The lowest D level of three bosons on a centre of charge 8, from its neighbours in Z

Three identical spinless bosons of unit mass and charge −1 move around a fixed charge Z = 8. In the continuum and in atomic units, H = Σᵢ(pᵢ²/2 − 8/rᵢ) + Σᵢ<ⱼ 1/rᵢⱼ. The sector D has L = 2 and even parity, with multiplets at E₁ ≤ E₂ ≤ …. Separate calculations give lower bounds on E₁ for two other values of the attracting charge Z, and for each a trial state with kinetic energy at most T, ⟨Σ1/rᵢ⟩ at least A and repulsion at most B:
Z | E₁ ≥ | T | A | B
6 | −33.29563 | 33.29538 | 11.81965 | 4.32718
10 | −97.46284 | 97.46218 | 20.26380 | 7.71366
What do these prove about E₁ at Z = 8, with no new integrals?

Bounds are rounded outwards (lower ones down, upper ones up), with square roots rounded up and E₁/Z² down. Gaps come from the printed bounds.

E₁ is a minimum over states, so each row gives an upper bound T − 8A + B. Shrinking all lengths by s makes that s²T − s(8A − B), whose least value is −(8A − B)²/(4T).
From Z = 6: 8A − B = 90.23002, so E₁ ≤ −56.93464 as it stands, and E₁ ≤ −61.13052 at s ≈ 1.3550.
From Z = 10: 8A − B = 154.39674, so E₁ ≤ −56.93456 as it stands, and E₁ ≤ −61.14770 at s ≈ 0.7921.

Without repulsion the sector begins with 1s²3d at −67.55556, so E₁ ≥ −(19/18)Z² ≥ −67.55556. Gaps below are measured from −61.14770, relative to the 6.40786 between these two.

1. In lengths 1/Z, H/Z² has a unit attracting charge and a positive repulsion of strength 1/Z. So E₁/Z² can only rise as Z falls, and E₁ ≥ (4/5)² × (−97.46284) ≥ −62.37622, a gap of 19%.
2. A minimum of linear functions of Z is concave, and lies above its chords. As 8 = (1/2)·6 + (1/2)·10, E₁ ≥ (1/2)(−33.29563) + (1/2)(−97.46284) ≥ −65.37924, a gap of 66%. Even −(19/18)Z² alone would lose (19/18) × 2 × 2 = 4.22 to this chord, against the 4.23 lost here.
3. Likewise E₁/Z² is concave in 1/Z. As 1/8 = (3/8)/6 + (5/8)/10, E₁ ≥ 64[(3/8)(−0.92487862) + (5/8)(−0.97462840)] ≥ −61.18223, a gap of 0.54%.
4. By the dilation above, √(−E₁) is a maximum of the linear functions (ZA − B)/(2√T), so it's convex in Z. Then √(−E₁) ≤ (1/2) × 5.7702366 + (1/2) × 9.8723270, and E₁ ≥ −61.17245, a gap of 0.39%.
5. Its slope never exceeds the limit √(19/18), so Z = 6 alone gives √(−E₁) ≤ 5.7702366 + 2 × 1.0274024, and E₁ ≥ −61.23128, a gap of 1.3%.

Thus −61.17245 ≤ E₁ ≤ −61.14770, by step 4. Uncertified, an interpolation of separate variational energies at Z = 4, 6, 10 and 18 gives E₁ ≈ −61.15671, and step 4 with those energies as inputs gives −61.17202. So of the gap of 0.02475, about 0.00901 is in the borrowed trial state, 0.01531 in the chord and 0.00043 in the given lower bounds.